A wire network of eight cells at flux 2/5 per square

· · 1 2 2
3 4 5 6 6
7 4 · · ·
8 · · · ·

Equal digits mark the unit squares of one cell, and thin wires follow the cells' outlines. With f = 2/5 flux quanta per square, bound the lowest eigenvalue λ of (−i d/ds − a)², where a is the vector potential along a wire and junctions are Kirchhoff. In a superconductor, λ sets the Little–Parks shift of Tc.

Bounds are rounded outwards (lower ones down, upper ones up). Percentages come from the printed bounds.

From the picture's lower left corner, the junctions are at A(3, 4), B(1, 3), C(2, 3), D(3, 3), E(5, 3), F(0, 2), G(1, 2), H(2, 2), I(3, 2), J(0, 1), K(1, 1). A ring of length P whose flux is δ from an integer costs at least (2πδ/P)². Share out each wire's kinetic energy among rings:

cells enclosed | wires | P | flux | level | share | share×level ≥
1 | AC AD CD | 4 | 2/5 | π²/25 | 1/4 | 0.0986
2 | AD AE DE | 6 | 4/5 | π²/225 | 1/4 | 0.0109
3 | BF BG FG | 4 | 2/5 | π²/25 | 1/4 | 0.0986
4 | BC BG CH GK HK | 6 | 4/5 | π²/225 | 1/4 | 0.0109
6 | DE DI EI | 6 | 4/5 | π²/225 | 1/4 | 0.0109
7 | FG FJ GK JK | 4 | 2/5 | π²/25 | 1/4 | 0.0986
8 | JK JK′ | 4 | 2/5 | π²/25 | 1/4 | 0.0986
2, 6 | AD AE DI EI | 8 | 8/5 | π²/100 | 1/4 | 0.0246
1, 2, 5 | AC AE CH DE DI HI | 10 | 8/5 | 4π²/625 | 1/4 | 0.0157
1, 5, 6 | AC AD CH DE EI HI | 10 | 8/5 | 4π²/625 | 1/4 | 0.0157
3, 4, 5 | BC BF CD DI FG GK HI HK | 10 | 8/5 | 4π²/625 | 1/4 | 0.0157
3, 4, 7 | BC BF CH FJ HK JK | 8 | 8/5 | π²/100 | 1/4 | 0.0246
1, 2, 3, 4, 5, 6 | AC AE BC BF EI FG GK HI HK | 16 | 18/5 | π²/400 | 1/4 | 0.0061

No wire's shares may exceed 1 in all, and each wire collects share×level from every ring through it. The phase θ is for later.

wire | cells beside it | ℓ | θ = 2πf∫x dy | share used | cost per probability
AC | 1 | 2 | −8π/5 | 1 | 0.0986 + 0.0157 + 0.0157 + 0.0061 = 0.1361
AD | 1, 2 | 1 | −12π/5 | 1 | 0.0986 + 0.0109 + 0.0246 + 0.0157 = 0.1498
AE | 2 | 3 | −4π | 1 | 0.0109 + 0.0246 + 0.0157 + 0.0061 = 0.0573
BC | 4 | 1 | 0 | 1 | 0.0109 + 0.0157 + 0.0246 + 0.0061 = 0.0573
BF | 3 | 2 | 0 | 1 | 0.0986 + 0.0157 + 0.0246 + 0.0061 = 0.1450
BG | 3, 4 | 1 | −4π/5 | 1/2 | 0.0986 + 0.0109 = 0.1095
CD | 1, 5 | 1 | 0 | 1/2 | 0.0986 + 0.0157 = 0.1143
CH | 4, 5 | 1 | −8π/5 | 1 | 0.0109 + 0.0157 + 0.0157 + 0.0246 = 0.0669
DE | 2, 6 | 2 | 0 | 1 | 0.0109 + 0.0109 + 0.0157 + 0.0157 = 0.0532
DI | 5, 6 | 1 | −12π/5 | 1 | 0.0109 + 0.0246 + 0.0157 + 0.0157 = 0.0669
EI | 6 | 3 | −4π | 1 | 0.0109 + 0.0246 + 0.0157 + 0.0061 = 0.0573
FG | 3, 7 | 1 | 0 | 1 | 0.0986 + 0.0986 + 0.0157 + 0.0061 = 0.2190
FJ | 7 | 1 | 0 | 1/2 | 0.0986 + 0.0246 = 0.1232
GK | 4, 7 | 1 | −4π/5 | 1 | 0.0109 + 0.0986 + 0.0157 + 0.0061 = 0.1313
HI | 5 | 1 | 0 | 1 | 0.0157 + 0.0157 + 0.0157 + 0.0061 = 0.0532
HK | 4 | 2 | −8π/5 | 1 | 0.0109 + 0.0157 + 0.0246 + 0.0061 = 0.0573
JK | 7, 8 | 1 | 0 | 3/4 | 0.0986 + 0.0986 + 0.0246 = 0.2218
JK′ | 8 | 3 | 4π/5 | 1/4 | 0.0986

The cheapest wire bounds the whole, so λ ≥ 0.0532, set by DE and HI. From above, London's trial state has constant modulus. If its phase winds (0, 1, 0, 1, 0, 1, 1, 0) times around the cells, its loop currents 2πj obey Kirchhoff's equations, with lengths as resistances and winding − flux as the source:

4j₁ − j₂ − j₅ = −2/5
−j₁ + 6j₂ − 2j₆ = 1 − 4/5
4j₃ − j₄ − j₇ = −2/5
−j₃ + 6j₄ − j₅ − j₇ = 1 − 4/5
−j₁ − j₄ + 4j₅ − j₆ = −2/5
−2j₂ − j₅ + 6j₆ = 1 − 4/5
−j₃ − j₄ + 4j₇ − j₈ = 1 − 2/5
−j₇ + 4j₈ = −2/5

Thus j ≈ (−0.12545, 0.01893, −0.06362, 0.02303, −0.12072, 0.01952, 0.12251, −0.06937), and Σj×(right side) ≈ 0.2375. Times 4π², over the total length 28, this gives λ ≤ 0.3349. The windings (1, 1, 0, 1, 0, 1, 1, 0) give the next-lowest value, 0.3838.

Solving on each wire gives an exact count. The levels below k² number Σ⌊kℓ/π⌋ plus the negative pivots of the Hermitian matrix with diagonal Σ cot kℓ and off-diagonals −Σexp(iθ)/sin kℓ.

Here every kℓ is below π, so only the pivots count.

k | pivots, A to K | count
0.4206 | 3.45, 5.37, 5.96, 5.34, 0.609, 4.95, 4.60, 4.01, 0.160, 3.33, 0.074 | 0
0.4207 | 3.45, 5.36, 5.96, 5.34, 0.608, 4.95, 4.60, 4.00, 0.154, 3.33, −0.055 | 1

The count gives 0.176904 ≤ λ ≤ 0.176989. The rings reach 30% of that upper bound, and London's exceeds it by 89%.

The three methods at this and other fields:

flux f | rings' bound, best shares | λ | London's bound | windings
1/12 | 0.0336 | 0.0654 to 0.0655 | 0.0685 | (0, 0, 0, 0, 0, 0, 0, 0)
1/6 | 0.0976 | 0.187 to 0.188 | 0.235 | (0, 1, 0, 1, 0, 0, 0, 0)
1/4 | 0.129 | 0.231 to 0.232 | 0.267 | (0, 1, 0, 1, 0, 0, 0, 0)
1/3 | 0.0822 | 0.211 to 0.212 | 0.322 | (0, 1, 0, 1, 0, 1, 0, 0)
2/5 | 0.0564 | 0.176904 to 0.176989 | 0.335 | (0, 1, 0, 1, 0, 1, 1, 0)
5/12 | 0.0491 | 0.166 to 0.167 | 0.344 | (0, 1, 0, 1, 0, 1, 1, 0)
1/2 | 0.0832 | 0.129 to 0.130 | 0.348 | (0, 1, 0, 1, 1, 1, 1, 0)